Two qubits with ZZ coupling, and one mode with rotating-wave coupling

With Pauli matrices X, Y, Z and an untruncated oscillator a, in units of a's quantum,
H = 0.5(Z₁ + Z₂) − 0.25Z₁Z₂ + a†a + [(0.8X₁ − 0.8iY₁)a† + h.c.].
Bound the ground energy E from below, by sums of squares and by constraints on the ground state's moments.

Bounds are rounded outwards (lower ones down, upper ones up). Gaps and percentages come from the printed numbers.

H is real and commutes with Z₂ and Z₁(−1)^(a†a). A Ritz state with up to 2 quanta gives E ≤ −1.61941347, which is S ≈ 0.369 below the uncoupled level at −1.250. Dropping the square A†A with A = 0.8X₁ − 0.8iY₁ + a leaves −1.28 − 0.78Z₁ + 0.5Z₂ − 0.25Z₁Z₂, so E ≥ −2.3100, a gap of 1.9 S.

Any other squares A†A may be dropped too, if what remains acts on the qubits alone. Letting A combine a, a† and qubit operators of the same symmetry gives −1.9119, closing 58% of that gap. Further terms in A, the best pair first, with the runners-up in brackets:
Z₁a and Z₁a†: −1.61941348, 99.999999% closed (in their place, the pair with Z₁Z₂a would reach about −1.69985246 and that with Z₂a −1.91187894).

Pruned and rounded, such a certificate is H = R + Σ Qᵢⱼvᵢ†vⱼ, with Q positive semidefinite and given by its lower triangle:
v = (X₁, iY₁, a, a†, Z₁a, Z₁a†),
Q = [0.435; −0.248, 0.435; 0.291, −0.291, 0.372; 0.109, 0.109, 0, 0.128; −0.291, 0.291, −0.127, 0, 0.372; 0.109, 0.109, 0, 0.127, 0, 0.128].
Expanding reproduces H's terms with oscillators, here up to adjoints:
X₁a: 0.291 + 0.109 + 0.291 + 0.109 = 0.8
iY₁a: 0.291 + 0.109 + 0.291 + 0.109 = 0.8
a†a: 0.372 + 0.128 + 0.372 + 0.128 = 1
Z₁a†a: −2·0.127 + 2·0.127 = 0
What remains is R = −1.126 − 0.25Z₁ + 0.5Z₂ − 0.25Z₁Z₂, whose lowest eigenvalue gives E ≥ −1.626. This short version closes 99% of the first gap.

Allowing every A that is linear in the oscillator is the same as minimizing ⟨H⟩ over moments of degree 2 with all ⟨A†A⟩ ≥ 0, and gives −1.61941348. An eigenstate also has ⟨[H, O]⟩ = 0.
A ground state has ⟨O†[H, O]⟩ ≥ 0 as well, since O cannot lower its energy. One case limits the fourth moment:
O = a²: ⟨1.6X₁a†²a − 1.6iY₁a†²a + 2a†²a²⟩ ≤ 0.

With O running over the products whose commutator fits the degree, and ⟨Oᵢ†[H, Oⱼ]⟩ a positive matrix, these constraints leave the bound at −1.61941348, a gap of 2.7e-8 S, both at degree 2 (15 moments, 30 ms) and at degree 4 (35 moments, 60 ms). The solver's residuals are bounded with the ground state's ‖aᵏψ‖ ≤ 1.6ᵏ, which follows from taking those powers for O. Maximizing ⟨H⟩ under all the constraints gives E ≤ −1.43 with no trial state.

With ⟨H⟩ held below the Ritz bound, the squares and commutators of degree 4, with the limits on fourth moments, enclose these moments of the equal mixture of ground states:
moment | optimum with squares of degree 2 (uncertified) | proved
⟨Z₁⟩ | −0.154 | [−0.1544, −0.1543]
⟨Z₂⟩ | −1.000 | [−1.0000, −0.9999]
⟨Z₁Z₂⟩ | 0.154 | [0.1543, 0.1544]
⟨X₁a⟩ | −0.494 | [−0.4941, −0.4940]
⟨iY₁a⟩ | −0.494 | [−0.4941, −0.4940]
⟨a²⟩ | within 1e-4 of 0 | [−0.0001, 0.0001]
⟨a†a⟩ | 0.577 | [0.5771, 0.5772]